Ground state of 5 logarithmic charges on the real line beside 1 fixed charge

5 classical unit charges move on the real line, with the pair energy −ln|x − x′|. Each also has the energy U(x) = x²/2 − 2x − (1/2) ln|x|, from a displaced harmonic trap and a charge 1/2 fixed at 0. Find the lowest energy E₀, and how many charges lie on each side of 0.

Bounds, including the cost of any other n, are rounded outwards (lower ones down, upper ones up). Gaps come from the printed bounds.

With the order fixed, and the number n of charges left of 0, every term is convex, so the energy lies above its tangent plane and a stationary point is that sector's minimum. Following Stieltjes, let y = Π(x − x_i). The force on x_i from the other mobile charges is y″/(2y′), and must equal U′ = x − 2 − (1/2)/x. So xy″ + (−2x² + 4x + 1)y′ vanishes at all 5 zeros of y, and is a multiple of y. The leading power fixes the factor as −10x + λ, with λ still free.

Moving −10xy to the left leaves a tridiagonal eigenvalue problem for λ:
1 ↦ 10x
x ↦ 8x² + 4x + 1
x² ↦ 6x³ + 8x² + 4x
x³ ↦ 4x⁴ + 12x³ + 9x²
x⁴ ↦ 2x⁵ + 16x⁴ + 16x³
x⁵ ↦ 20x⁵ + 25x⁴
The leading minors of λ minus this matrix, by the three-term recursion, are
λ
λ² − 4λ − 10
λ³ − 12λ² − 10λ + 80
λ⁴ − 24λ³ + 80λ² + 416λ − 420
λ⁵ − 40λ⁴ + 400λ³ − 96λ² − 6436λ + 1600
λ⁶ − 60λ⁵ + 1150λ⁴ − 6896λ³ − 8516λ² + 109520λ − 11000

The last has 6 real roots. Each gives a y with a different n, as isolating its zeros in interval arithmetic shows, so every sector is covered. Σx and E use the unrounded zeros.
λ | Σx | zeros | n | E, at least
−3.491 | 11.746 | 0.552, 1.431, 2.308, 3.216, 4.24 | 0 | −11.886574
0.101 | 9.949 | −0.496, 1.148, 2.112, 3.066, 4.12 | 1 | −11.7229
5.099 | 7.451 | −0.881, −0.195, 1.766, 2.824, 3.936 | 2 | −9.4204
11.554 | 4.223 | −1.219, −0.52, −0.105, 2.414, 3.654 | 3 | −4.4210
19.119 | 0.441 | −1.521, −0.826, −0.348, −0.068, 3.203 | 4 | 3.7064
27.619 | −3.809 | −1.795, −1.107, −0.606, −0.252, −0.049 | 5 | 15.3819
Each sector attains its E, so −11.886574 ≤ E₀ ≤ −11.886573, with n = 0. Any other n costs at least 0.16 more. For n = 0, y ≈ x⁵ − 11.75x⁴ + 50.98x³ − 100.3x² + 86.72x − 24.84.

Cluster bounds, for comparison. Averaging over all subsets of m charges, E is 20/(m(m − 1)) times the mean energy of a subset in the weaker field tU, with t = (m − 1)/4. The same equation gives a subset's minimum. The last column is the gap per pair, relative to the unit coupling.
m | t | best positions | minimum | factor | lower bound | gap
2 | 1/4 | 0.994, 3.646 | −1.67110 | 10 | −16.711 | 48%
3 | 1/2 | 0.751, 2.301, 3.957 | −4.21819 | 10/3 | −14.061 | 22%
4 | 3/4 | 0.628, 1.744, 2.877, 4.128 | −7.63562 | 5/3 | −12.727 | 8.4%